Moments of a positive wave function for a sextic potential on the line

(a) A particle on the line has H = −d²/dx² + V with V = x⁶/4 + 2x⁴ + 2x² (ħ²/2m = 1). E₀ is its lowest energy. Enclose E₀ by the method of Handy and Bessis, with no trial state.
(b) As in (a), with V = x⁶ + 4x⁴ + 2x².

Bounds are rounded outwards (lower ones down, upper ones up). Gaps and percentages come from the rounded numbers as printed.

(a) The ground state has no node, so work among even states. By symmetry all formulas are written for x > 0.

The lowest eigenfunction ψ is positive, so μₙ = (x²ⁿ e^(−x⁴/8 − x²), ψ) are moments of a positive measure; set μ₀ = 1. Moving H onto the test function gives Eμₙ = (H(x²ⁿ e^(−x⁴/8 − x²)), ψ), which fixes each next moment.

Eμ₀ = 2μ₀ − μ₁/2 gives μ₁ = 4 − 2E. Now μ₁ ≥ 0, that is E ≤ 2.

Eμ₁ = −2μ₀ + 10μ₁ + 3μ₂/2 gives μ₂ = (−4E² + 48E − 76)/3. By Cauchy–Schwarz, μ₀μ₂ − μ₁² ≥ 0, that is −4E² + 24E − 31 ≥ 0. Its real zeros are near 1.881966 and 4.12. It is negative for E ≤ 1.8819, so E₀ > 1.8819.

Eμ₂ = −12μ₁ + 18μ₂ + 7μ₃/2 gives μ₃ = (−8E³ + 240E² − 2024E + 3024)/21. By Cauchy–Schwarz, μ₁μ₃ − μ₂² ≥ 0, that is −4E⁴ + 72E³ − 335E² + 540E − 259 ≥ 0. Its real zeros are near 0.849, 1.889972, 3.40 and 11.9. It is negative on [1.89, 2], so E₀ < 1.89.

Eμ₃ = −30μ₂ + 26μ₃ + 11μ₄/2 gives μ₄ = (−16E⁴ + 896E³ − 18208E² + 131456E − 189168)/231. By Cauchy–Schwarz, μ₂μ₄ − μ₃² ≥ 0, that is −4E⁶ + 184E⁵ − 2663E⁴ + 14744E³ − 29320E² + 18088E + 735 ≥ 0. Its real zeros are near −0.0382, 1.34, 1.889219, 6.64, 11.7 and 24.4. It is negative on [1.8819, 1.8892], so E₀ > 1.8892.

So 1.88920 ≤ E₀ ≤ 1.89000, a gap of 0.042% of the zero-point energy. Numerically (uncertified) E₀ ≈ 1.889314. On the same scale the lower bounds 1.88190 and 1.88920 miss it by 0.39% and 0.0060%, and the upper bounds 2.00000 and 1.89000 by 5.9% and 0.036%.

(b) The lowest eigenfunction ψ is positive, so μₙ = (x²ⁿ e^(−x⁴/4 − x²), ψ) are moments of a positive measure; set μ₀ = 1. Moving H onto the test function gives Eμₙ = (H(x²ⁿ e^(−x⁴/4 − x²)), ψ), which fixes each next moment.

Eμ₀ = 2μ₀ + μ₁ gives μ₁ = E − 2. Now μ₁ ≥ 0, that is E ≥ 2.

Eμ₁ = −2μ₀ + 10μ₁ + 5μ₂ gives μ₂ = (E² − 12E + 22)/5. By Cauchy–Schwarz, μ₀μ₂ − μ₁² ≥ 0, that is −2E² + 4E + 1 ≥ 0. Its real zeros are near −0.225 and 2.22474. It is negative for E ≥ 2.225, so E₀ < 2.225.

Eμ₂ = −12μ₁ + 18μ₂ + 9μ₃ gives μ₃ = (E³ − 30E² + 298E − 516)/45. By Cauchy–Schwarz, μ₁μ₃ − μ₂² ≥ 0, that is −2E⁴ + 28E³ + 49E² − 404E + 402 ≥ 0. Its real zeros are near −4.40, 1.41, 2.187360 and 14.8. It is negative on [2, 2.1873], so E₀ > 2.1873.

Eμ₃ = −30μ₂ + 26μ₃ + 13μ₄ gives μ₄ = (E⁴ − 56E³ + 1348E² − 11504E + 19356)/585. By Cauchy–Schwarz, μ₂μ₄ − μ₃² ≥ 0, that is −2E⁶ + 84E⁵ − 535E⁴ − 7176E³ + 63304E² − 185136E + 185580 ≥ 0. Its real zeros are near −9.95, 2.193108, 14.1 and 30.3. It is negative on [2.1932, 2.225], so E₀ < 2.1932.

Eμ₄ = −56μ₃ + 34μ₄ + 17μ₅ gives μ₅ = (E⁵ − 90E⁴ + 3980E³ − 79176E² + 627436E − 1033752)/9945. It must be positive. Its real zero is near 2.188861. It is negative on [2.1873, 2.1888], so E₀ > 2.1888.

So 2.1888 ≤ E₀ ≤ 2.1932, a gap of 0.20% of the zero-point energy. Numerically (uncertified) E₀ ≈ 2.19204. On the same scale the lower bounds 2.0000, 2.1873 and 2.1888 miss it by 8.8%, 0.22% and 0.15%, and the upper bounds 2.2250 and 2.1932 by 1.5% and 0.053%.